A local average in the repulsive lattice gas on the maple-leaf lattice

The infinite maple-leaf lattice has sites A to F in each cell (x,y). The bonds are A–B, A–C, A–D, A–E(0,−1), A–F(0,−1), B–C, B–D(−1,0), B–E(−1,0), B–F(0,−1), C–D, C–E(−1,0), C–F, D–E, D–F, E–F and their translates, where a bare letter means cell 0. Each site holds n = 0 or 1 particles. The Boltzmann weight has a factor (2/5)^(nᵢnⱼ) for each bond. Bound ⟨nᵢ⟩ on site B, averaged over the lattice's symmetries, in any periodic Gibbs state.

Bounds are rounded outwards (lower ones down, upper ones up), and the gaps between them come from the printed numbers.

Averaging over lattice symmetries keeps a state Gibbs. In a Gibbs state any finite set of free sites has Boltzmann probabilities given its boundary (the Dobrushin–Lanford–Ruelle equations), but the boundary's distribution is unknown. So any quantity's average lies between its least and greatest conditional mean, and terms that average to zero by symmetry may be added to it first. The tables give these conditional means, with one boundary state for each distinct row of means, and in each ⟨X⟩ is the wanted average.

Let site 0 = A be free, with the boundary 1 = B, 2 = C, 3 = D, 4 = E(0,−1), 5 = F(0,−1). Take X = n₀, Y = (n₁ + n₂ + n₃ + n₄ + n₅)/5, V = n₀n₁ and W = (n₀n₂ + n₁n₂ + n₄n₅)/3. By symmetry ⟨X⟩ = ⟨Y⟩ and ⟨V⟩ = ⟨W⟩.
boundary | odds 0:1 | X | Y | V | W | X − (3/7)(X − Y) | X − (29/72)(X − Y) + (58/349)(V − W)
00000 | 1:1 | 1/2 | 0 | 0 | 0 | 0.286 | 0.299
00001 | 5:2 | 2/7 | 1/5 | 0 | 0 | 61/245 | 0.251
00011 | 25:4 | 4/29 | 2/5 | 0 | 1/3 | 0.250 | 0.188
00101 | 25:4 | 4/29 | 2/5 | 0 | 0 | 0.250 | 0.243
00111 | 125:8 | 8/133 | 3/5 | 0 | 1/3 | 0.292 | 0.222
01000 | 5:2 | 2/7 | 1/5 | 0 | 2/21 | 61/245 | 0.235
01001 | 25:4 | 4/29 | 2/5 | 0 | 4/87 | 0.250 | 0.236
01011 | 125:8 | 8/133 | 3/5 | 0 | 47/133 | 0.292 | 0.219
01101 | 125:8 | 8/133 | 3/5 | 0 | 8/399 | 0.292 | 0.274
01111 | 625:16 | 16/641 | 4/5 | 0 | 219/641 | 0.357 | 0.280
10000 | 5:2 | 2/7 | 1/5 | 2/7 | 0 | 61/245 | 0.299
10001 | 25:4 | 4/29 | 2/5 | 4/29 | 0 | 0.250 | 0.266
10011 | 125:8 | 8/133 | 3/5 | 8/133 | 1/3 | 0.292 | 0.232
10101 | 125:8 | 8/133 | 3/5 | 8/133 | 0 | 0.292 | 0.288
10111 | 625:16 | 16/641 | 4/5 | 16/641 | 1/3 | 0.357 | 0.286
11000 | 25:4 | 4/29 | 2/5 | 4/29 | 11/29 | 0.250 | 0.203
11001 | 125:8 | 8/133 | 3/5 | 8/133 | 47/133 | 0.292 | 0.229
11011 | 625:16 | 16/641 | 4/5 | 16/641 | 0.675 | 0.357 | 0.229
11101 | 625:16 | 16/641 | 4/5 | 16/641 | 219/641 | 0.357 | 0.284
11111 | 3125:32 | 32/3157 | 1 | 32/3157 | 0.670 | 0.434 | 0.2992
X − (3/7)(X − Y) is least at 00001, 01000 and 10000, so ⟨X⟩ ≥ 61/245. X − (29/72)(X − Y) + (58/349)(V − W) is greatest at 11111, so ⟨X⟩ ≤ 0.2992.

Let sites 0 = A, 1 = B and 2 = C be free, with the boundary 3 = D, 4 = E(0,−1), 5 = F(0,−1), 6 = D(−1,0), 7 = E(−1,0), 8 = F. Take X = (n₀ + n₁ + n₂)/3, Y = (n₃ + n₄ + n₅ + n₆ + n₇ + n₈)/6 and V = (n₃ + n₅ + n₇)/3. By symmetry ⟨X⟩ = ⟨Y⟩ and ⟨X⟩ = ⟨V⟩.
boundary | X | Y | V | X − (4/19)(X − Y) − (3/41)(X − V) | X − (13/123)(X − Y) − (13/105)(X − V)
000000 | 233/658 | 0 | 0 | 0.254 | 0.27284
000001 | 0.315 | 1/6 | 0 | 0.261 | 0.260
000010 | 0.271 | 1/6 | 1/3 | 0.254 | 0.268
000011 | 0.2454 | 1/3 | 1/3 | 0.270 | 0.266
000101 | 0.271 | 1/3 | 0 | 0.264 | 0.244
000111 | 0.217 | 1/2 | 1/3 | 0.285 | 0.261
001001 | 0.222 | 1/3 | 1/3 | 0.2536 | 0.248
001010 | 0.192 | 1/3 | 2/3 | 0.256 | 0.266
001011 | 0.158 | 1/2 | 2/3 | 0.267 | 0.257
001101 | 0.192 | 1/2 | 1/3 | 0.267 | 0.242
001110 | 0.177 | 1/2 | 2/3 | 0.281 | 0.272
001111 | 0.141 | 2/3 | 2/3 | 0.290 | 0.262
010101 | 0.222 | 1/2 | 0 | 0.264 | 0.224
010111 | 0.158 | 2/3 | 1/3 | 0.278 | 0.233
011011 | 0.120 | 2/3 | 2/3 | 0.275 | 0.245
011111 | 0.100 | 5/6 | 2/3 | 0.296 | 0.248
101010 | 0.120 | 1/2 | 1 | 0.264 | 0.269
101011 | 0.100 | 2/3 | 1 | 0.285 | 0.271
101111 | 0.079 | 5/6 | 1 | 0.305 | 0.2728
111111 | 0.0562 | 1 | 1 | 0.324 | 0.2728
X − (4/19)(X − Y) − (3/41)(X − V) is least at 001001, so ⟨X⟩ ≥ 0.2536. X − (13/123)(X − Y) − (13/105)(X − V) is greatest at 000000, so ⟨X⟩ ≤ 0.2729.

Using every such identity gives a linear program for the boundary states' probabilities. Each row below adds one set of free sites, which replaces any that it contains. Gaps are relative to |⟨nᵢ⟩|, which is 0.261 at the last row's midpoint.
region added | unknowns | ⟨nᵢ⟩ ≥ | ⟨nᵢ⟩ ≤ | gap | time
each single site | 32 | 0.250 | 0.276 | 10% | 0.02 s
F(0,−1), A | 36 | 0.255 | 0.268 | 5.0% | 0.02 s
A, B | 100 | 0.256 | 0.268 | 4.6% | 0.06 s
A, D | 228 | 0.2566 | 0.2631 | 2.5% | 0.2 s
A, B, C | 188 | 0.2566 | 0.2631 | 2.5% | 0.1 s
E(−1,0), A, B | 280 | 0.2597 | 0.2624 | 1.0% | 0.3 s
A, B, C, D | 128 | 0.2600 | 0.2622 | 0.84% | 0.06 s
D(−1,0), E(−1,0), A, B, C | 256 | 0.2601 | 0.2621 | 0.77% | 0.2 s
D(−1,0), E(−1,0), F(−1,0), A, B, C | 136 | 0.2602 | 0.2620 | 0.69% | 0.08 s
A, B, C, D, E, F, A(0,1) | 512 | 0.2603 | 0.2616 | 0.50% | 1 s

In row 9, the range is [0.1434, 0.3711] from one region and its own symmetries alone, [0.2590, 0.2633] with identities between single sites and [0.2602, 0.2620] with those between pairs. With the weight (2/5)^(nᵢnⱼ) changed to w^(nᵢnⱼ), row 9 gives [0.2069, 0.2120] at w = 1/6, [0.2249, 0.2284] at w = 1/4, [0.3172, 0.3177] at w = 3/5 and [0.3719, 0.3721] at w = 3/4.